Ground-state conditions that use the Hamiltonian: 8 electrons in 7 orbitals of azete with its C1–C4 bond stretched to 1.70 Å

Azete (C₃H₃N, SMILES C1=CN=C1, with its heavy atoms numbered from the left), with its C1–C4 bond stretched from 1.53 to 1.70 Å. Bond lengths in Å: C1–C2 1.33. We keep 8 electrons in 7 localized RHF/6-31G* orbitals, and freeze the other 20. Filled in the mean field: 1 = σ(C1–C2), 2 = sp(N), 3 = σ(C1–C4), 4 = π(C1–C2). Empty: 5 = π*(C1–C2), 6 = σ*(C1–C4), 7 = σ*(C1–C2).

H = Σ h_pq E_pq + ½ Σ (pq|rs)(E_pq E_rs − δ_qr E_ps), where E_pq = a_p†a_q + b_p†b_q, and a and b annihilate up and down electrons. Our bounds are for this finite model, defined by these rounded integrals, with h_pq = h_qp, (pq|rs) = (qp|rs) = (rs|pq) and all others zero. Repulsion integrals under 10 were replaced by their mean field. All energies are in millihartree.
h11 = −3949, h22 = −2811, h33 = −3273, h44 = −3047, h55 = −2798, h66 = −2681, h77 = −2624, h12 = 46, h13 = −218, h16 = −66, h17 = −65, h23 = 69, h26 = 3, h27 = −5, h36 = −231, h37 = −102, h45 = −73, h67 = −19
(11|11) = 773, (11|22) = 248, (11|33) = 407, (11|44) = 529, (11|55) = 519, (11|66) = 427, (11|77) = 685, (22|22) = 758, (22|33) = 256, (22|44) = 238, (22|55) = 250, (22|66) = 267, (22|77) = 252, (33|33) = 624, (33|44) = 369, (33|55) = 373, (33|66) = 581, (33|77) = 407, (44|44) = 466, (44|55) = 470, (44|66) = 377, (44|77) = 507, (55|55) = 502, (55|66) = 384, (55|77) = 524, (66|66) = 589, (66|77) = 430, (77|77) = 665
(13|13) = 15, (14|14) = 70, (15|15) = 24, (16|16) = 19, (17|17) = 143, (34|34) = 15, (35|35) = 16, (36|36) = 155, (37|37) = 15, (45|45) = 139, (46|46) = 12, (47|47) = 29, (56|56) = 15, (57|57) = 40, (67|67) = 22
(11|27) = 13, (11|36) = 94, (11|37) = 27, (11|67) = 15, (22|13) = 10, (22|17) = −23, (22|26) = −40, (22|27) = −20, (22|36) = −37, (22|45) = −36, (22|67) = 15, (33|13) = 33, (33|16) = 33, (33|17) = 61, (33|26) = 24, (33|37) = 15, (33|45) = 80, (33|67) = 18, (44|13) = 10, (44|36) = 72, (44|37) = 16, (55|36) = 79, (55|37) = 15, (55|45) = −11, (66|13) = 25, (66|16) = 26, (66|17) = 75, (66|26) = 22, (66|37) = 10, (66|45) = 87, (66|67) = 13, (77|26) = 10, (77|27) = 11, (77|36) = 100, (77|37) = 21, (77|67) = 10
(13|16) = 16, (13|37) = 11, (13|67) = 14, (14|34) = 12, (14|35) = 14, (14|56) = 11, (14|57) = 48, (15|47) = 26, (16|37) = 12, (16|67) = 18, (17|36) = 42, (17|45) = 107, (23|36) = 10, (34|35) = 15, (34|46) = 12, (34|56) = 13, (35|46) = 12, (35|56) = 14, (36|45) = 46, (37|67) = 16, (46|56) = 13

We want to raise a lower bound on the energy E of the lowest singlet by using that it is an eigenstate, and not just any state. The variational 2-RDM (two-electron reduced density matrix) lower bound, or bootstrap, is a semidefinite program. Its unknowns are the one- and two-body moments (expectation values), and it minimizes ⟨H⟩ under conditions that the true state meets. The moments that it finds, the minimizer, need not be those of any state. They can be taken real, and averaged over spin rotations and the changes of orbitals' signs that leave H unchanged. They obey the sum rules ⟨N⟩ = 8, ⟨E_pq N⟩ = 8⟨E_pq⟩ and ⟨S²⟩ = 0, with ⟨b_p†a_q S₊⟩ = 0 since S₊ = Σ a_p†b_p annihilates a singlet. The usual conditions are ⟨O†O⟩ ≥ 0 for every O that removes two electrons (the P condition), adds two (Q) or moves one (G), and each splits into a singlet and a triplet block by the spin of O. We first tried the removal, attachment and spin-flip conditions below on top of P, Q and G, with thresholds just under the exact ones, but together they closed under 1% of the gap. So, to give them more to do, we start with Q alone. At each step we try further conditions, going on to larger ones, up to a limit, if none gains much. We shortlist them by their results, and from that list keep the cheapest that gains at least three quarters as much as the best.

For orbital 1, say, α1 = a1†a1, β1 = b1†b1, α1′ = 1 − α1, n1 = E11, m1 = 2 − n1, S1 is its spin, and z1, s1 and d1 project on zero, single and double occupation. A configuration lists the number of electrons in each orbital. The upper bound comes from a trial state, here the lowest singlet eigenvector, at −15626.327. Its main configurations, with their weights rounded down, are 2222000 93.9%, 2220200 3.1%, 2202020 1.3%, 1221101 0.77%, 2211110 0.30%, 0222002 0.25%. Numbers are computed in floating point unless they are called proved. Proved bounds are rounded outwards. Unproved energies and gains can be off by 1 in their last digit, as we round them so that they add up. Working uses the printed numbers, an expectation value given without working uses the unrounded moments, and a 0 may be a small number rounded.

If O takes the state into sectors whose energies are all at least E + Δ, then ⟨O†[H, O]⟩ ≥ Δ⟨O†O⟩. With O a combination of single annihilators (removal) or creators (attachment), this is a matrix condition on the two-body moments, as in the extended Koopmans theorem. For spin flips, O is a combination of the a_p†b_q, and we add the same inequality for O†, which cancels the three-body terms.

We need proved thresholds Δ. The trial state proves E ≤ −15626.326, and P, Q and G prove these bounds on the neighbouring sectors, all rounded outwards.
Removing an electron gives a doublet, at least −15218.513. So removal energies are at least −15218.513 − (−15626.326) ≥ 407.
Adding an electron gives a doublet, at least −15363.751. So attachment energies are at least −15363.751 − (−15626.326) ≥ 262.
Flipping a spin gives a triplet, at least −15440.943. So spin-flip energies are at least −15440.943 − (−15626.326) ≥ 185.

Step 1. Q alone gives −17355.252, which leaves a gap of 1728.925. We show a few of the moments, rounded, in units of 10⁻³. We mostly pick ones that differ a lot from the trial state's, or that a test below depends on.
moment | meaning | trial state | minimizer
d5 | π*(C1–C2) doubly occupied | 33 | 1000
d6 | σ*(C1–C4) doubly occupied | 14 | −1884
n5 | electrons in π*(C1–C2) | 76 | 2000
n6n7 | electrons in σ*(C1–C4) times electrons in σ*(C1–C2) | 2 | 6507
S6·S7 | spin correlation of σ*(C1–C4) and σ*(C1–C2) | −1 | −2116
E63 | an electron from σ(C1–C4) to σ*(C1–C4) | 2 | 481
E71 | an electron from σ(C1–C2) to σ*(C1–C2) | 1 | 367
Against the trial state, the minimizer changes the terms of H that move no electrons by −1467.70. Among the others, it saves most on moving an electron from σ(C1–C2) to σ*(C1–C2) (−171.14), then an electron from σ(C1–C4) to σ*(C1–C4) (−152.58), then two electrons from σ(C1–C2) and σ(C1–C4) to σ*(C1–C4) and σ*(C1–C2) (−84.30).

The largest Δ at which each condition holds in the trial state is 427 for removal, 282 for attachment and 211 for spin flips, and in the minimizer 63, 549 and −23. That leaves out the eigenvectors of the right-hand side's matrix with eigenvalues under 0.0001.

At each step we search separately for broken removal, attachment and spin-flip inequalities, and reserve up to two numbered tests for them in this step, and up to one in each later step, even if other kinds of test promise more. To find the other numbered tests, we scan thousands of simple inequalities at the minimizer, and pick a few that it breaks, favouring short ones with a large estimated gain.

(1) This tests the energy of flipping a spin in σ*(C1–C4), with O = a6†b6. We write out the commutator's largest terms, with the moments as plain numbers, and add the others last.
⟨[O†, [H, O]]⟩ = ⟨−100 E63n7 + (176/3) S6·S7 − 79 E63n5 − 42 E71E63 − 24 E71n6 − 42 E71E36 + 94 E63m1 + …⟩ = −100(−1.6031) + (176/3)(−2.1163) − 79(0.961) − 42(−1.1223) − 24(−1.3098) − 42(0.3713) + 94(−0.1625) + 3.89 ≈ 11.83
⟨O†O + OO†⟩ = ⟨n6 − 2 d6⟩ = 2.8839
With Δ = 185, ⟨[O†, [H, O]]⟩ − Δ⟨O†O + OO†⟩ = 11.83 − 185(2.8839) ≈ −521.69, which is impossible. The trial state gives 3.85.

(2) This tests the energy of removing an electron from π*(C1–C2), with O = b5.
⟨O†[H, O]⟩ = ⟨−502 d5 − 252 n5n7 − 188.25 n5n6 − 123.5 n5 − 79 E63n5 + 182.5 m3n5 + 253.5 m1n5 + …⟩ = −502(1) − 252(−1.8427) − 188.25(−1.7691) − 123.5(1.9995) − 79(0.961) + 182.5(0.2249) + 253.5(0.1593) + 9.25 ≈ 63.21
⟨O†O⟩ = ⟨½ n5⟩ = 0.9998
With Δ = 407, ⟨O†[H, O]⟩ − Δ⟨O†O⟩ = 63.21 − 407(0.9998) ≈ −343.71, which is impossible. The trial state gives 19.72.

(3) An orbital that is empty or doubly occupied acts as a spin ½ (Anderson's pseudospin), which adding a pair flips. W = ¼[(n6 − 1)(n7 − 1) − (E67² + E76²)] is a product of the pseudospins of σ*(C1–C4) and σ*(C1–C2). It is ¼ or −¾ if neither is singly occupied, and otherwise 0. So W ≤ ¼(1 − s6).
⟨¼(1 − s6) − W⟩ = ⟨¼ n7 + ½ d6 − ¼ n6n7 + ½ E76²⟩ = ¼(−921) + ½(−1884) − ¼(6507) + ½(−1) = −2799.5, which is impossible. The trial state gives 11.7.

Erdahl's T1 condition is ⟨O†O + OO†⟩ ≥ 0 for any sum O of products of three annihilators. The three-body terms cancel. Three sets in braces give the orbitals for each of O's three factors. Doublet or quartet limits O to that spin. We can ask that a few orbitals have a positive reduced density matrix, with only the electron numbers and spins that the other orbitals can complete. Its higher moments are new unknowns, shared with any other condition on those orbitals.
A condition's cost is its number of Lagrange multipliers: one for an equation or inequality, and r(r + 1)/2 for each spin block with r rows, which makes 3724 for P, Q and G. Its least eigenvalue is that of its matrix at the current minimizer, in the moments' units, with a row for each distinct product of operators. Its gain is the rise in the bound when we add it and solve again. A density matrix has a row for each allowed state. Higher moments are chosen to make the least eigenvalue as large as possible, even where kept conditions share them.
To search for good orbitals for a type of condition, we estimate the gains of many choices, solve with up to three of the most promising, and list the best. Other candidates may just take the orbitals of a numbered test. In all we solve with 13 conditions, and list 12.
condition | cost | least eigenvalue | gain
(3) alone | 1 | – | 518.329
(1) alone | 1 | – | 342.292
(2) alone | 1 | – | 494.514
density matrix of {6,7} | 15 | −1411 | 1188.599
attachment energies ≥ 262 | 28 | – | 0.000
removal energies ≥ 407 | 28 | – | 506.285
doublet T1 on {3}{3,5,6}{3,6,7} | 55 | −1978 | 1057.071
triplet P | 231 | −500 | 1117.353
singlet P | 406 | −1969 | 1410.658
triplet G | 1225 | −2969 | 1538.706
spin-flip energies ≥ 185 | 1225 | – | 446.272
singlet G | 1225 | −5938 | 1711.926
We keep singlet P, and the gap falls to 318.267.

Step 2.
moment | meaning | trial state | minimizer
m4 | holes in π(C1–C2) | 76 | 404
n5 | electrons in π*(C1–C2) | 76 | 413
E54 | an electron from π(C1–C2) to π*(C1–C2) | −7 | 46
E54² | a pair from π(C1–C2) to π*(C1–C2) | −351 | −730
E54n6 | an electron from π(C1–C2) to π*(C1–C2), times electrons in σ*(C1–C4) | −1 | −680
With K = n5 + n6 + n7 electrons excited, ⟨K(K − 1)⟩/⟨K⟩ would be 1 for double excitations alone. It is 1.07 in the trial state and 2.42 in the minimizer, whose excitations come in larger bunches.

(4) This tests the energy of flipping a spin in π(C1–C2) and π*(C1–C2), with O = a4†b5 + a5†b4.
⟨[O†, [H, O]]⟩ = ⟨620 − 314 m4 − 278 n5 − 64 E71E54 − 84 E51E74 − (104/3) E64E56 + 28 E54² + …⟩ = 620 − 314(0.4039) − 278(0.4127) − 64(−0.7483) − 84(0.3783) − (104/3)(0.6857) + 28(−0.7302) + 10.69 ≈ 361.03
⟨O†O + OO†⟩ = ⟨2 − m4 − n5 + m4n5 + (4/3) S4·S5 − 2 E54²⟩ = 3.1821
With Δ = 185, ⟨[O†, [H, O]]⟩ − Δ⟨O†O + OO†⟩ = 361.03 − 185(3.1821) ≈ −227.66, which is impossible. The trial state gives 78.06. Mixing in 227.66/305.72 ≈ 74% of the trial state would repair it, so alone it can close at most that much of the gap.

(5) This tests the amplitude for moving an electron from π(C1–C2) to π*(C1–C2) with the G operators u = a4†a5, v = α7 and w = β6.
⟨u†u⟩ = ⟨α4′α5⟩ = ⟨¼ m4n5 − ⅓ S4·S5⟩ = ¼(413) − ⅓(94) ≈ 72
⟨v†v⟩ = ⟨α7⟩ = ⟨½ n7⟩ = ½(73) = 36.5
⟨w†w⟩ = ⟨β6⟩ = ⟨½ n6⟩ = ½(136) = 68
⟨u†v⟩ = ⟨a5†a4α7⟩ = ⟨⅙ E54n7 − ⅙ E74E57⟩ = ⅙(815) − ⅙(−840) ≈ 276
⟨u†w⟩ = ⟨a5†a4β6⟩ = ⟨⅓ E54n6 + ⅙ E64E56⟩ = ⅓(−680) + ⅙(686) ≈ −112
⟨v†w⟩ = ⟨β6α7⟩ = ⟨¼ n6n7 − ⅓ S6·S7⟩ = ¼(566) − ⅓(115) ≈ 103
For O = 3u − 3v + 2w, ⟨O†O⟩ = 9(72) + 9(36.5) + 4(68) − 18(276) + 12(−112) − 12(103) = −6299.5, which is impossible. The trial state gives 455.

The stability condition is ⟨[O†, [H, O]]⟩ ≥ 0 for every combination O of the E_pq, which keeps N and S and so can't lower the energy.
We solve with 12 conditions, and list 10.
condition | cost | least eigenvalue | gain
(4) alone | 1 | – | 25.872
(5) alone | 1 | – | 70.848
removal energies ≥ 407 | 28 | – | 0.000
attachment energies ≥ 262 | 28 | – | 0.000
doublet T1 on {1,7}{1,4,5}{4,5,7} | 171 | −545 | 203.326
triplet P | 231 | −346 | 128.819
triplet G | 1225 | −209 | 131.251
singlet G | 1225 | −1030 | 305.826
spin-flip energies ≥ 185 | 1225 | – | 102.717
stability condition | 1225 | – | 0.000
The last addition has cut the gain of removal energies ≥ 407 from 506.285 to 0.000. We keep singlet G, and the gap falls to 12.441.

Step 3.
moment | meaning | trial state | minimizer
z3 | σ(C1–C4) empty | 14 | 20
m3m4 | holes in σ(C1–C4) times holes in π(C1–C2) | 6 | 60
m3n5 | holes in σ(C1–C4) times electrons in π*(C1–C2) | 6 | 65
S3·S7 | spin correlation of σ(C1–C4) and σ*(C1–C2) | 0 | 3
E71² | a pair from σ(C1–C2) to σ*(C1–C2) | −105 | −160
⟨K(K − 1)⟩/⟨K⟩ is 2.37, against 1.07 in the trial state.

(6) W = S3·S4 − 3 S3·S7 vanishes unless σ(C1–C4) has an unpaired electron. If only orbital 4 has one too, W ≥ −¾, and if only 7 has, W ≥ −¾. If both have, W is −½ in the quartet and ½ ± ½√13 in the doublets. So, rounding down, W ≥ −(11/8) s3.
⟨(11/8) s3 + S3·S4 − 3 S3·S7⟩ = (11/8)(0) + (−2) − 3(3) = −11, which is impossible. The trial state gives 3.6.

(7) The spin of σ*(C1–C2) can couple to σ(C1–C4) only while that holds one electron, and S3·S7 is −¾ in a singlet and ¼ in a triplet. So S3·S7 ≤ ¼ s3.
⟨¼ s3 − S3·S7⟩ = ¼(0) − 3 = −3, which is impossible. The trial state gives 1. So alone it can close at most 3/4 ≈ 75% of the gap.

We solve with 11 conditions, and list 9.
condition | cost | least eigenvalue | gain
(7) alone | 1 | – | 0.722
density matrix of {3,7} | 15 | −1.6 | 0.728
removal energies ≥ 407 | 28 | – | 0.000
attachment energies ≥ 262 | 28 | – | 0.000
density matrix of {3,4,7} | 105 | −0.51 | 1.266
triplet P | 231 | −2.0 | 0.769
doublet T1 on {3,5}{3,4,6}{4,6,7} | 325 | −11 | 4.146
triplet G | 1225 | −33 | 7.768
spin-flip energies ≥ 185 | 1225 | – | 0.877
We keep triplet G, and the gap falls to 4.673.

Step 4. The unit is now 10⁻⁴.
moment | meaning | trial state | minimizer
d7 | σ*(C1–C2) doubly occupied | 31 | 40
m3m4 | holes in σ(C1–C4) times holes in π(C1–C2) | 59 | 154
m4n6 | holes in π(C1–C2) times electrons in σ*(C1–C4) | 60 | 164
S5·S7 | spin correlation of π*(C1–C2) and σ*(C1–C2) | −39 | −53
E71E54 | electrons from σ(C1–C2) to σ*(C1–C2) and from π(C1–C2) to π*(C1–C2) | −1551 | −1661
Against the trial state, the minimizer changes the terms of H that move no electrons by +6.44. Among the others, it saves most on moving two electrons from σ(C1–C2) and π(C1–C2) to π*(C1–C2) and σ*(C1–C2) (−2.41), then a pair from σ(C1–C4) to σ*(C1–C4) (−2.16), then a pair from π(C1–C2) to π*(C1–C2) (−1.93).
⟨K(K − 1)⟩/⟨K⟩ is 1.34, against 1.07 in the trial state.

(8) The spin of σ*(C1–C2) can't pair fully with σ(C1–C2) and π*(C1–C2) at once. They have spin j ≤ 1, and its product with a spin ½ is at least −(j + 1)/2. So S7·(S1 + S5) ≥ −s7.
⟨s7 + S1·S7 + S5·S7⟩ = 79 + (−48) + (−53) = −22, which is impossible. The trial state gives 7.3. So alone it can close at most 22/29.3 ≈ 75% of the gap.

We solve with 10 conditions, and list 8.
condition | cost | least eigenvalue | gain
(8) alone | 1 | – | 0.262
attachment energies ≥ 262 | 28 | – | 0.000
removal energies ≥ 407 | 28 | – | 0.000
density matrix of {1,5,7} | 105 | −1.0 | 0.421
triplet P | 231 | −4.4 | 0.155
doublet T1 on {3,5}{3,4,6}{4,6,7} | 325 | −12 | 0.261
doublet T1 on {1,3,4}{1,3,4}{5,6,7} | 378 | −29 | 1.987
spin-flip energies ≥ 185 | 1225 | – | 0.000
We keep doublet T1 on {1,3,4}{1,3,4}{5,6,7}, and the gap falls to 2.686.

Step 5.
moment | meaning | trial state | minimizer
d7 | σ*(C1–C2) doubly occupied | 31 | 38
m1m3 | holes in σ(C1–C2) times holes in σ(C1–C4) | 18 | 88
m1n6 | holes in σ(C1–C2) times electrons in σ*(C1–C4) | 23 | 96
S1·S5 | spin correlation of σ(C1–C2) and π*(C1–C2) | 20 | 28
E71² | a pair from σ(C1–C2) to σ*(C1–C2) | −1045 | −1149

(9) W = 8 S1·S7 + 5 S5·S7 vanishes unless σ*(C1–C2) has an unpaired electron. If only orbital 1 has one too, W ≥ −6, and if only 5 has, W ≥ −15/4. If both have, W is 13/4 in the quartet and −27/4 or ¼ in the doublets. So W ≥ −(27/4) s7.
⟨(27/4) s7 + 8 S1·S7 + 5 S5·S7⟩ = (27/4)(82) + 8(−47) + 5(−48) = −62.5, which is impossible. The trial state gives 61.

(10) The spin of π*(C1–C2) can couple to σ(C1–C2) only while that holds one electron. So S1·S5 ≤ ¼ s1.
⟨¼ s1 − S1·S5⟩ = ¼(81) − 28 = −7.75, which is impossible. The trial state gives 3.3. So alone it can close at most 7.75/11.05 ≈ 70% of the gap.

T2 is like T1, but for products of a creator followed by two annihilators. T2′ extends T2 by letting each of its two squares add its own single annihilators, on any of the same orbitals, to O. Braces limit O to some orbitals. Three-positivity is ⟨O†O⟩ ≥ 0 for every O with terms of degree one and three, with the three-body moments as new unknowns.
We solve with 27 conditions, and list 12. From a long list like this one we also drop some at random, but never the best of all.
condition | cost | least eigenvalue | gain
(10) alone | 1 | – | 0.083
removal energies ≥ 407 | 28 | – | 0.000
attachment energies ≥ 262 | 28 | – | 0.004
(10) for every choice of orbitals | 42 | – | 0.083
density matrix of {1,5,7} | 105 | −1.0 | 0.192
triplet P | 231 | 0.73 | 0.000
T1 on {1,3,5,6,7} | 875 | −19 | 0.764
density matrix of {1,3,6,7} | 902 | −0.64 | 1.169
three-positivity on {1,5,6} | 1094 | −10 | 0.183
spin-flip energies ≥ 185 | 1225 | – | 0.000
T2′ on {1,3,6,7}†{3,6,7}{1,3,6,7} | 2646 | −31 | 0.764
T1 on {1,3,4,5,6,7} | 2695 | −25 | 1.488
We keep the density matrix of {1,3,6,7}, and the gap falls to 1.517.

How much does the threshold matter? The least removal energy, from the sectors' lowest eigenvalues, is 416.4. We impose the removal condition with several thresholds, valid or not.
Δ | bound at the start | with our other additions
357 | −16905.554 | −15627.844
407 | −16848.967 | −15627.844
432 | −16824.772 | −15627.623
447 | −16811.409 | −15623.031
527 | −16752.503 | over 100 above the trial state
From Δ = 447 on, a result lies above the trial state's −15626.327. So a threshold that is only guessed can give a false bound.

Our five additions cost 4136. Leaving out each addition in turn would lose 0.968, 128.403, 4.034, 1.208 and 1.169. For comparison, P, Q and G leave 4.518 alone, or 0.140 with all of T2′.

For the conditions that we kept, the Lagrange multipliers write H as a constant plus terms with nonnegative expectation values (a sum-of-squares certificate, too long to print). Rounding them and the trial state, checking in exact arithmetic and rounding the result outwards proves −15627.844 ≤ E ≤ −15626.326.
Evaluating the certificate in the trial state shows where the remaining gap is, rounded so as to add up: 0.116 in Q, 0.066 in singlet P, 0.848 in singlet G, 0.088 in triplet G, 0.259 in doublet T1 on {1,3,4}{1,3,4}{5,6,7} and 0.140 in the density matrix of {1,3,6,7}.